Moment hierarchy for the transverse-field Ising ferromagnet on the kagome lattice with bonds across the hexagons, J = (−1, −0.4), h = 3.5

Spins 1/2 with Pauli matrices X, Y, Z sit on the infinite kagome lattice with bonds across the hexagons. Its 2D cell has three sites (A1 to A3), and A2(0,1) is A2 shifted by (0,1) cells. Each cell's nine bonds form two symmetry classes:
class 1, J₁ = −1: A1–A2, A1–A2(0,1), A1–A3, A1–A3(−1,1), A2–A3, A2–A3(−1,0) (making a connected net)
class 2, J₂ = −0.4: A1–A1(1,0), A2–A2(1,−1), A3–A3(0,1) (diameters of the hexagons, making chains)
H = Σ J ZᵢZⱼ − h Σ Xᵢ counts each bond once, with h = 3.5. Bound the ground-state energy per site, e.

Bounds and proved ranges are rounded outwards (lower ends down, upper ends up). Gaps and percentages come from the printed numbers.

Let z₁, z₂ be the means of ⟨ZZ⟩ over each class and x that of ⟨X⟩ over the sites. Then e = −2z₁ − 0.4 z₂ − 3.5 x. Squares give a first bound. Products are symmetrized, so that anticommuting strings cancel, and a string outside H is bounded by ±1.
Call A1 site 0 and A2, A3, A2(0,1), A3(−1,1), A1(1,0), A1(−1,0) sites 1 to 6, with T₁ = Z₀Z₁+Z₀Z₂+Z₀Z₃+Z₀Z₄, T₂ = Z₀Z₅+Z₀Z₆ and T₃ = X₀. For V = −1.22 + 0.15 T₁ + 0.06 T₂ + T₃,
  0 ≤ V² = 1.4884 − 0.366 T₁ − 0.1464 T₂ − 2.44 T₃ + 0.0225 T₁² + 0.018 T₁T₂ + 0.3 T₁T₃ + 0.0036 T₂² + 0.12 T₂T₃ + T₃².
On average T₁ = 4z₁, T₂ = 2z₂, T₃ = x, T₁² ≤ 12 + 4z₁, T₁T₂ ≤ 8, T₁T₃ = 0, T₂² ≤ 4, T₂T₃ = 0 and T₃² = 1, so −1.374 z₁ − 0.2928 z₂ − 2.44 x ≥ −2.9168.
Multiplying by 1.434 gives e ≥ −4.1827 + R, with the remainder R = −0.02969 z₁ + 0.01988 z₂ − 0.00104 x (rounded away from zero). Since z₁ ≤ 1, z₂ ≥ −1 and x ≤ 1, R ≥ −0.05061. So e ≥ −4.2334.

Any state bounds e from above. These repeat a unit along the given cell vectors, perhaps with commuting or disjoint gates on top, so that interval arithmetic can evaluate them on the infinite lattice.
optimized unit | repeated by | e ≤
three unentangled spins | (1,0) (0,1) | −3.6760
three spins with 9 commuting gates exp(−iθSᶻSᶻ), one a bond, in local axes | (1,0) (0,1) | −3.7200
two 12-site clusters | (2,0) (2,−4) | −3.7086
one 15-site cluster joined by two 4-site and one 3-site gate | (2,−3) (1,1) | −3.7228

The matrix ⟨P†Q⟩ over any list of operators is positive semidefinite in every state. A ground state averaged over symmetries keeps its energy, so entries can be equated under translations and 12 point operations, and many vanish or coincide by spin symmetries and time reversal. Optimizing over the remaining entries, or moments, is a semidefinite program, whose dual certificate is verified in interval arithmetic. The list is centred on A1, with 1 included, and reach is the sum of an operator's sites' distances from the centre, in bonds. For example, with A1, A2, A1(1,0), A3 as sites 0 to 3, the matrix's real part includes
P \ Q | Z₀ | Z₁ | Z₂ | Z₃ | iY₀
Z₀ | 1 | z₁ | z₂ | z₁ | x
Z₁ | z₁ | 1 | ⟨Z₁Z₂⟩ | z₁ | 0
Z₂ | z₂ | ⟨Z₁Z₂⟩ | 1 | ⟨Z₂Z₃⟩ | 0
Z₃ | z₁ | z₁ | ⟨Z₂Z₃⟩ | 1 | 0
iY₀ | x | 0 | 0 | 0 | 1

rung | operators added (how many) | moments | e ≥ | relative gap to −3.7228 | uncertified z₁, z₂, x | seconds
1 | X, Y, Z to reach 1 (21); H's own bond strings to reach 1 (6) | 27 | −3.8566 | 3.6% | 0.45, 0.42, 0.79 | <0.1
2 | X, Y, Z to reach 3 (159); H's own bond strings to reach 6 (116) | 514 | −3.7705 | 1.3% | 0.44, 0.38, 0.78 | 0.4
3 | other Pauli strings on bonds to reach 2 (64) | 1097 | −3.7481 | 0.68% | 0.41, 0.36, 0.80 | 1
4 | X, Y, Z to reach 5 (483); H's own bond strings to reach 7 (202); other Pauli strings on bonds to reach 3 (272) | 3819 | −3.7391 | 0.44% | 0.40, 0.35, 0.80 | 37

Starting from rung 3's −3.7481, each group of operators is either dropped or extended by one shell, and the extensions' gains were used to choose rung 4:
operators | e ≥ if dropped | next reach (how many) | moments | e ≥ if extended
X, Y, Z | −3.8128 | 4 (297) | 1521 | −3.7450
H's own bond strings | −3.7483 | 7 (202) | 1505 | −3.7480
other Pauli strings on bonds | −3.7705 | 3 (272) | 2238 | −3.7425
Dropping X, Y, Z costs most, 0.0647 or 256% of that rung's gap. Of the extensions that were run, that of other Pauli strings on bonds gains most, 0.0056 or 22% of that rung's gap.

Rung 4 raises the −4.2334 worked out above to −3.7391, with a separate certificate that isn't printed. So −3.7391 ≤ e ≤ −3.7228, which is 0.0468 to 0.0631 below the unentangled state's −3.6760. Quantum Monte Carlo on 972 sites at temperature 1/10 gives an uncertified −3.7288 ± 0.0012. Minimizing and maximizing a mean under rung 3 and e ≤ −3.7228 bounds it too.
symmetry-averaged mean | rung 4, uncertified | best trial state | proved range
z₁ | 0.399 | 0.411 | 0.239 to 0.556
z₂ | 0.346 | 0.357 | 0.149 to 0.533
x | 0.801 | 0.788 | 0.686 to 0.908
ZZ on A1–A2(1,0) (2 steps) | 0.340 | not run | 0.146 to 0.527
ZZ on A1–A1(0,1) (2 steps) | 0.333 | not run | 0.131 to 0.523
ZZ on A1–A2(0,−1) (3 steps) | 0.314 | not run | 0.092 to 0.515
ZZ on A1–A1(1,1) (3 steps) | 0.308 | not run | not run
ZZ on A1–A1(0,2) (4 steps) | 0.303 | not run | not run

At other values of h, rung 3 and a state with commuting gates, its repeating unit and angles chosen afresh for each row, give these bounds, beside the rung's uncertified means:
h | e ≥ | e ≤ | relative gap | z₁ | z₂ | x | ZZ on A1–A2(1,0)
0.5 | −2.4261 | −2.4260 | 0.0041% | 0.99 | 0.99 | 0.10 | 0.99
1.5 | −2.6378 | −2.6357 | 0.080% | 0.90 | 0.90 | 0.32 | 0.90
2.5 | −3.0733 | −3.0617 | 0.38% | 0.71 | 0.69 | 0.55 | 0.69
4.5 | −4.6449 | −4.6286 | 0.35% | 0.16 | 0.08 | 0.95 | 0.07
5.5 | −5.6117 | −5.6045 | 0.13% | 0.11 | 0.05 | 0.98 | 0.03
7.5 | −7.5782 | −7.5757 | 0.033% | 0.08 | 0.03 | 0.99 | 0.02